A contact force in a quadratic-plus-quartic potential

(a) A particle on the line has H = −d²/dx² − 2δ(x) + V with V = x⁴ + x²/2 (ħ²/2m = 1). Enclose its lowest energy E₀.
(b) As in (a), with H = −d²/dx² − 6δ(x) + V.

Bounds are rounded outwards (lower ones down, upper ones up). Gaps and percentages come from the rounded numbers as printed.

(a) The ground state is even, so work on x > 0. The energy is ∫(ψ′² + Vψ²) − ψ(0)². Completing the square with any W gives ∫((ψ′ + Wψ)² + Uψ²), with U = V + W′ − W², plus a boundary term. The boundary term is (W(0) − 1)ψ(0)², so W(0) = 1 gives E₀ ≥ inf U.

For W = 1, U = x⁴ + x²/2 − 1, and
  U + 1 = x⁴ + x²/2 ≥ 0
so E₀ ≥ −1.

With W = 1 + ax, inf U is largest near a = 0.335. For W = 1 + x/3, U = x⁴ + x²/2 + 1/3 − (x²/9 + 2x/3 + 1), and
  U + 7/8 = x⁴ + 7x²/18 − 2x/3 + 5/24 = (x − 1/2)²(x² + x + 47/60) + (16/45)(x − 3/16)² ≥ 0
so E₀ ≥ −7/8 = −0.875.

With W = 1 + ax + bx², inf U is largest near a = 0.333 and b = 0.497. For W = 1 + 17x/50 + 12x²/25, U = x⁴ + x²/2 + 24x/25 + 17/50 − (144x⁴/625 + 204x³/625 + 2689x²/2500 + 17x/25 + 1), and
  U + 17/25 = (x − 2/3)²(481x²/625 + 1312x/1875 + 1703/157500) + (178/39375)(x − 11/6)² ≥ 0
so E₀ ≥ −17/25 = −0.68.

Upper bound. In this form of the energy a trial state needs no condition at 0. Take ψ = (1 + 2x)φ with φ = e^(−5x/2), so that ψ′/φ = −5x − 1/2. Averaging over the normalized φ², ⟨xⁿ⁺¹⟩/⟨xⁿ⟩ = (n + 1)/5, so ⟨x⟩ = 1/5, ⟨x²⟩ = 2/25, ⟨x³⟩ = 6/125, ⟨x⁴⟩ = 24/625, ⟨x⁵⟩ = 24/625 and ⟨x⁶⟩ = 144/3125. Then
  norm = ⟨4x² + 4x + 1⟩ = 8/25 + 4/5 + 1 = 53/25
  kinetic = ⟨25x² + 5x + 1/4⟩ = 2 + 1 + 1/4 = 13/4
  potential = ⟨4x⁶ + 4x⁵ + 3x⁴ + 2x³ + x²/2⟩ = 576/3125 + 96/625 + 72/625 + 12/125 + 1/25 = 1841/3125
Also ψ(0)²/∫φ² = 5, so E₀ ≤ (13/4 + 1841/3125 − 5)/(53/25) < −0.547.

So −0.680 ≤ E₀ ≤ −0.547, a gap of 35% of the height above the sum of min V and the bare contact level (0.383). Numerically (uncertified) E₀ ≈ −0.6166. On the same scale the lower bounds −1.000, −0.875 and −0.680 miss it by 100%, 67% and 17%, and the upper by 18%.

(b) The energy is ∫(ψ′² + Vψ²) − 3ψ(0)². The boundary term is (W(0) − 3)ψ(0)², so W(0) = 3 gives E₀ ≥ inf U.

For W = 3, U = x⁴ + x²/2 − 9, and
  U + 9 = x⁴ + x²/2 ≥ 0
so E₀ ≥ −9.

With W = 3 + ax, inf U is largest near a = 0.0308. For W = 3 + x/40, U = x⁴ + x²/2 + 1/40 − (x²/1600 + 3x/20 + 9), and
  U + 899/100 = x⁴ + 799x²/1600 − 3x/20 + 3/200 = (3/8)(x − 1/5)² + x⁴ + 199x²/1600 ≥ 0
so E₀ ≥ −899/100 = −8.99.

With W = 3 + ax + bx², inf U is largest near a = 0.0336 and b = 0.136. For W = 3 + x/30 + x²/8, U = x⁴ + x²/2 + x/4 + 1/30 − (x⁴/64 + x³/120 + 169x²/225 + x/5 + 9), and
  U + 8967/1000 = (x − 3/10)²(63x²/64 + 47x/81 + 1/270) + 53x³/25920 + 91x²/19200 ≥ 0
so E₀ ≥ −8967/1000 = −8.967.

Upper bound. Take ψ = (1 + x/2)φ with φ = e^(−7x/2), so that ψ′/φ = −7x/4 − 3. Averaging over the normalized φ², ⟨xⁿ⁺¹⟩/⟨xⁿ⟩ = (n + 1)/7, so ⟨x⟩ = 1/7, ⟨x²⟩ = 2/49, ⟨x³⟩ = 6/343, ⟨x⁴⟩ = 24/2401, ⟨x⁵⟩ = 120/16807 and ⟨x⁶⟩ = 720/117649. Then
  norm = ⟨x²/4 + x + 1⟩ = 1/98 + 1/7 + 1 = 113/98
  kinetic = ⟨49x²/16 + 21x/2 + 9⟩ = 1/8 + 3/2 + 9 = 85/8
  potential = ⟨x⁶/4 + x⁵ + 9x⁴/8 + x³/2 + x²/2⟩ = 180/117649 + 120/16807 + 27/2401 + 3/343 + 1/49 = 5773/117649
Also ψ(0)²/∫φ² = 7, so E₀ ≤ (85/8 + 5773/117649 − 21)/(113/98) < −8.9552.

So −8.9670 ≤ E₀ ≤ −8.9552, a gap of 27% of the height above the sum of min V and the bare contact level (0.0437). Numerically (uncertified) E₀ ≈ −8.95629. On the same scale the lower bounds −9.0000, −8.9900 and −8.9670 miss it by 100%, 77% and 25%, and the upper by 2.5%.